Second-order bounds on the number of promoted electrons in [NH₂CHCHCHCHCHCHNH₂]⁺

C₆H₁₀N₂⁺ is the planar all-trans zigzag NH₂–CH–CH–CH–CH–CH–CH–NH₂, numbered 1 to 8 in that order. Its chain bonds lie in the yz plane at ±30° to +y, with the even atoms towards +z, and all its angles are 120°. Its bonds, and their symmetric copies, are N1–C2 = 1.34, C2–C3 = 1.40, C3–C4 = 1.41, C4–C5 = 1.40, N–H = 1.01 and C–H = 1.09 Å. Ĥ is the Coulomb Hamiltonian of 9 π electrons (50 more are frozen) in 8 orbitals: π₁² π₂² π₃² π₄² π₅¹ of Hartree–Fock (ROHF) in cc-pVDZ, and the 3 virtual π combinations closest to the STO-3G space. Its rounded integrals define a finite-basis problem, not the continuum one. Energies are in Eh, with totals counted from E(ROHF) = −341.712 Eh. The spin-averaged Fock levels are π₁ −0.671 (24% each on N1 and N8), π₂ −0.664 (30% each on N1 and N8), π₃ −0.574 (23% each on C4 and C5), π₄ −0.474 (28% each on C3 and C6), π₅ −0.255 (20% each on C4 and C5), π₆ 0.043 (25% each on C2 and C7), π₇ 0.169 (24% each on C2 and C7) and π₈ 0.259 (25% each on C4 and C5). Percentages are uncertified weights of orbitals on atoms and, below, of vectors in excitations i → a of the ROHF determinant (only the largest are listed).

ψ is the lowest of 1176 ²Au states (in C₂h), and A is the number of promoted electrons, the total occupation of the orbitals that ROHF leaves empty. Operators are projected on these states. Enclose ⟨A⟩ in ψ with a width quadratic in the error of the trial states φ: configuration interaction truncated by excitation rank. A sharp floor under the second level may be used. Bounds are rounded outwards. Widths are taken from the printed bounds; other table entries, intermediate steps and diagnostics use unrounded values.

As exceptions, shares of the width and ratios quoted in the text come from the printed numbers. The bound s on the sine of φ's angle to ψ is rounded up.

The one-electron matrix of A has the rounded eigenvalues 0 (×5), 1 (×3). Filling the unrounded ones from either end with 5 up spins and 4 down spins gives A₋ = 0 ≤ A ≤ A₊ = 6. The second ²Au level (75% π₃ → π₅), rounded down, is β = 0.119. A verified Cholesky factorization of Ĥ − β plus a rank-one term proves that only ψ lies below it (this step needs the whole matrix, and is not timed below). Let E and a be the means in φ, r = (Ĥ − E)φ, σ = ‖r‖ and f = (A − a)φ. By Temple and Eckart, the sine of φ's angle to ψ is at most s = σ/√(σ² + (β − E)²).

For x ⊥ φ, subtracting [Ĥ, |x⟩⟨φ| − |φ⟩⟨x|] from A leaves ⟨A⟩ unchanged since ψ is an eigenstate (the hypervirial theorem). In φ, the mean becomes a′ = a − 2⟨r, x⟩ and the spread ρ = ‖f − Kx‖, where K is Ĥ − E projected off φ. Splitting ψ along and across φ then puts ⟨A⟩ between a′ ∓ 2sρ + s²(A∓ − a′ ∓ 2σ‖x‖), and solving Kx ≈ f removes the term linear in s.

CISDTQ5 has E = −0.0532 and σ = 0.004661, so s = 0.004661/√(0.004661² + 0.1722²) ≈ 0.0271. It has a = 0.11362, ‖f‖ = 0.4446 and ⟨r, f⟩ = 0. On f, K has mean 0.84357 and root mean square 0.88371, so the best multiple is x = (0.84357/0.88371²) f = 1.08 f, with ρ = 0.4446×√(1 − (0.84357/0.88371)²) ≈ 0.132. With x minimizing ρ among m vectors f, Kf, …:
m | ms | ρ | ‖x‖ | a′ | 2sρ | lower | upper
0 | – | 0.445 | 0 | 0.11362 | 0.0241 | 0.089 | 0.142
1 | 8 | 0.132 | 0.480 | 0.11362 | 0.00717 | 0.106 | 0.126
2 | 23 | 0.0722 | 0.564 | 0.11378 | 0.00391 | 0.109 | 0.123
4 | 34 | 0.0310 | 0.629 | 0.11367 | 0.00168 | 0.1119 | 0.1197
8 | 50 | 0.00820 | 0.666 | 0.11369 | 0.000444 | 0.1131 | 0.1185
16 | 71 | 0.000362 | 0.675 | 0.11369 | 1.96×10⁻⁵ | 0.1135 | 0.1181
32 | 100 | 1.64×10⁻⁷ | 0.675 | 0.11369 | 8.87×10⁻⁹ | 0.1136 | 0.1181

At m = 16 the bounds are 0.11369 − 1.96×10⁻⁵ − 0.000732×(0.114 + 0.0063) and 0.11369 + 1.96×10⁻⁵ + 0.000732×(5.886 + 0.0063). The two terms in ρ are then 0.85% of the width, against 91% at m = 0. The last x is 11% π₅ → π₇, 11% π₄ π₅ → π₆ π₇ and 6.2% ROHF, and its largest contributions to a′ − a are 1.3×10⁻⁵ (π₁ π₂ π₃² π₄² → π₅ π₆ π₇² π₈²), 1.1×10⁻⁵ (π₁ π₂ π₃² π₄ π₅ → π₆² π₇² π₈²) and 5.9×10⁻⁶ (π₁² π₃² π₄² → π₆² π₇² π₈²).

Diagonalization gives 0.113706, from which these errors are counted. Each row uses the first m within 15% of its best width, and the last column divides its width by 0.114, the distance from ROHF's 0 to the uncertified true 0.114 (A₋ or A₊ marks a bound no better than that):
φ | dimension | σ | s | error of a | of the last a′ | width at m = 0 | m used | lower | upper | relative width
ROHF | 1 | 0.212 | 0.872 | −0.11 | −0.11 | 4.6 | 0 | A₋ | 4.6 | 40
CIS | 16 | 0.197 | 0.843 | −0.095 | −0.11 | 4.5 | 0 | A₋ | 4.5 | 39
CISD | 140 | 0.0628 | 0.348 | −0.018 | −0.0068 | 1.1 | 2 | 0.03 | 0.88 | 7.5
CISDT | 492 | 0.0484 | 0.273 | −0.0088 | −0.0030 | 0.78 | 4 | 0.07 | 0.57 | 4.4
CISDTQ | 919 | 0.00937 | 0.0544 | −0.00041 | −7.8×10⁻⁵ | 0.12 | 8 | 0.112 | 0.132 | 0.18
CISDTQ5 | 1132 | 0.00466 | 0.0271 | −8.6×10⁻⁵ | −1.5×10⁻⁵ | 0.053 | 16 | 0.1135 | 0.1181 | 0.040
CISDTQ56 | 1174 | 0.000242 | 0.00141 | −2.7×10⁻⁷ | −3.3×10⁻⁸ | 0.0026 | 16 | 0.113705 | 0.113719 | 0.00012

For ROHF and CIS the commutator gains less than 15%. From CIS to CISDTQ56, s falls 600-fold, the plain width 1700-fold and the corrected one 320000-fold. The largest changes of occupation from ROHF are π₃ −0.038, π₄ −0.042, π₆ +0.047, π₇ +0.039 and π₈ +0.028 (uncertified).

Changing C4–C5 from 1.40 Å, with new orbitals, CISDTQ56 gives:
C4–C5 | ROHF | range | s | m | ρ | a′ | lower | upper
1.20 Å | 0 | [0, 6] | 0.0012 | 16 | 0.00018 | 0.1056938 | 0.1056932 | 0.1057014
1.50 Å | 0 | [0, 6] | 0.0016 | 16 | 0.00029 | 0.118276 | 0.118275 | 0.118292
1.70 Å | 0 | [0, 6] | 0.0020 | 16 | 0.00033 | 0.128269 | 0.128267 | 0.128293

So ⟨A⟩ rises at each step from 1.20 Å to 1.70 Å.